Lowest level of a quantum-well structure with 450 meV barriers

In this cross-section the outer rectangles reach to infinity. The inner columns are 5, 6 and 4 nm wide, and the inner rows, from the top, 6, 4 and 3 nm high.

  1    2    3    4    5
  6   [7]  [8]   9   10
 11  [12] [13] [14]  15
 16   17  [18] [19]  20
 21   22   23  [24]  25

Brackets mark the well material, with V = 0 and effective mass m = 0.025. Elsewhere V = 450 meV and m = 0.067. Bound the lowest level E of −∇·c∇ + V in the plane, where c = (38.1/m) meV·nm², and its binding energy below the continuum of the quantum wells. Where is the coarse lower bound's slack?

Bounds, including those on the binding energy, are rounded outwards (lower ones down, upper ones up). Gaps and binding energies come from the printed bounds.

In meV and nm, c = 1524 in the well and 568.7 outside. Motion along any one column or row costs at least that line's one-dimensional lowest level ε.

line | well widths | ε ≥
column 1, 6, 11, 16, 21 | no well | 450
column 2, 7, 12, 17, 22 | 10 nm | 60.6
column 3, 8, 13, 18, 23 | 13 nm | 42.4
column 4, 9, 14, 19, 24 | unbounded | 0
column 5, 10, 15, 20, 25 | no well | 450
row 1, 2, 3, 4, 5 | no well | 450
row 6, 7, 8, 9, 10 | 11 nm | 53.4
row 11, 12, 13, 14, 15 | 15 nm | 34.5
row 16, 17, 18, 19, 20 | 10 nm | 60.6
row 21, 22, 23, 24, 25 | 4 nm | 169.2

The outermost lines put the continuum's edge between 169.272 and 169.273. With ε as the potential along the other axis, and the smaller c throughout, the adiabatic bound is E ≥ 54.2 by columns and 66.3 by rows. Hard walls around an 11×10 nm rectangle give E ≤ 1524×221π²/12100 ≤ 274.8, too high to show binding.

Hersch's method gives each shared border its own number p, and adds p∫ψ² over that border to the energy on one side and −p∫ψ² on the other, which changes nothing in total. Each rectangle then separates into intervals with these Robin coefficients at their ends (c∂ψ/∂n + pψ = 0), and E is at least the lowest rectangle's level. The table gives each interval's two coefficients and its ground state, with rounded constants and coordinates measured within the rectangle, and adds up the exact levels, each rounded down.

rectangle | x ends: ground state | y ends: ground state | level ≥
1 | (open, −325): exp(0.572x) | (−315, open): exp(−0.554y) | 450 − 185.8 − 174.5 = 89.7
2 | (325, −25): sin(0.203x + 0.34) | (−465, open): exp(−0.818y) | 450 + 23.4 − 380.3 = 93.1
3 | (25, 415): sin(0.239(6−x) + 0.32) | (−470, open): exp(−0.827y) | 450 + 32.5 − 388.5 = 94.0
4 | (−415, 435): sinh(0.730(4−x) + 1.9) | (−180, open): exp(−0.317y) | 450 − 302.8 − 57.0 = 90.2
5 | (−435, open): exp(−0.765x) | (−125, open): exp(−0.220y) | 450 − 332.8 − 27.5 = 89.7
6 | (open, −465): exp(0.818x) | (10, 315): sin(0.214(6−y) + 0.37) | 450 − 380.3 + 26.0 = 95.7
7 | (465, −70): sin(0.161x + 0.49) | (15, 465): sin(0.181(6−y) + 0.54) | 39.6 + 50.1 = 89.7
8 | (70, 375): cos(0.191x − 0.24) | (−50, 470): sin(0.150(6−y) + 0.45) | 55.6 + 34.4 = 90.0
9 | (−375, 225): cosh(0.661(4−x) + 0.69) | (−250, 180): cosh(0.440(6−y) + 0.91) | 450 − 248.6 − 110.3 = 91.1
10 | (−225, open): exp(−0.396x) | (−390, 125): cosh(0.686(6−y) + 0.33) | 450 − 89.1 − 267.7 = 93.2
11 | (open, −480): exp(0.844x) | (400, −10): sin(0.282y + 0.38) | 450 − 405.2 + 45.1 = 89.9
12 | (480, −115): sin(0.131x + 0.39) | (365, −15): cos(0.204y − 0.86) | 26.0 + 63.5 = 89.5
13 | (115, 170): cos(0.168x − 0.42) | (150, 50): cos(0.175y − 0.51) | 43.0 + 46.5 = 89.5
14 | (−170, 490): sin(0.114(4−x) + 0.34) | (70, 250): cos(0.215y − 0.21) | 19.7 + 70.6 = 90.3
15 | (−490, open): exp(−0.862x) | (40, 390): sin(0.332(4−y) + 0.45) | 450 − 422.3 + 62.7 = 90.4
16 | (open, −210): exp(0.369x) | (360, −400): cosh(0.705y + 1.5) | 450 − 77.6 − 282.3 = 90.1
17 | (210, −265): cosh(0.467x + 1.1) | (400, −365): sinh(0.641y + 1.5) | 450 − 124.1 − 233.4 = 92.5
18 | (265, 95): cos(0.182x − 0.76) | (410, −150): sin(0.161y + 0.54) | 50.5 + 39.4 = 89.9
19 | (−95, 455): sin(0.175(4−x) + 0.53) | (250, −70): cos(0.169y − 0.77) | 46.4 + 43.3 = 89.7
20 | (−455, open): exp(−0.800x) | (70, −40): cos(0.0921y − 0.93) | 450 − 364.1 + 4.8 = 90.7
21 | (open, −270): exp(0.475x) | (open, −360): exp(0.633y) | 450 − 128.2 − 228.0 = 93.8
22 | (270, −210): sinh(0.367x + 1.0) | (open, −400): exp(0.703y) | 450 − 76.6 − 281.4 = 92.0
23 | (210, −185): sinh(0.324x + 1.4) | (open, −410): exp(0.721y) | 450 − 59.9 − 295.7 = 94.4
24 | (185, 445): cos(0.294x − 0.39) | (open, −250): exp(0.164y) | 131.4 − 41.1 = 90.3
25 | (−445, open): exp(−0.783x) | (open, −70): exp(0.123y) | 450 − 348.3 − 8.7 = 93.0

Hence E ≥ 89.5, set by rectangles 12 and 13. Subdividing tightens this. Each row below uses the optimal p on its grid for the lower bound, and Rayleigh–Ritz with piecewise biquadratic functions for the upper one. Those end in exponential tails.

parts per inner side | per open side | numbers p | lower | upper | gap/binding | time
1 | 1 | 40 | 90.07 | 98.04 | 11% | 10 ms
2 | 2 | 180 | 92.48 | 93.94 | 1.9% | 30 ms
4 | 4 | 760 | 93.19 | 93.58 | 0.51% | 90 ms
8 | 8 | 3120 | 93.421 | 93.522 | 0.13% | 0.5 s
16 | 17 | 13284 | 93.487 | 93.515 | 0.037% | 2.8 s

It binds by 75.757 to 75.786 meV (the table divides by the first), where the adiabatic bound allows 103.0 and the certificate 79.8.

With undivided rectangles, the best p makes all 25 levels equal, and their Lagrange multipliers act as probabilities. On the best trial state the 25 inequalities have a total slack of 93.515 − 90.07 ≈ 3.4. The shares, uncertified, are:

rectangle | multiplier | trial probability | slack
8 | 22.5% | 23.7% | 5.1%
13 | 23.0% | 23.3% | 9.4%
7 | 14.1% | 14.8% | 0.3%
12 | 10.1% | 10.6% | 2.7%
18 | 9.5% | 8.8% | 7.4%
14 | 6.7% | 6.1% | 5.3%
19 | 4.3% | 3.7% | 1.3%
24 | 3.0% | 1.8% | 5.7%
9 | 1.3% | 1.6% | 23.9%
17 | 1.1% | 1.3% | 17.1%
23 | 1.2% | 1.1% | 16.8%
3 | 0.7% | 0.8% | 0.8%
6 | 0.6% | 0.7% | 0.2%
2 | 0.5% | 0.5% | 0.2%
11 | 0.4% | 0.4% | 0.5%
15 | 0.4% | 0.3% | 0.5%
4 | <0.1% | <0.1% | 0.8%
10, 16 (each) | <0.1% | <0.1% | 0.6%
the other six together | 0.6% | 0.5% | 0.8%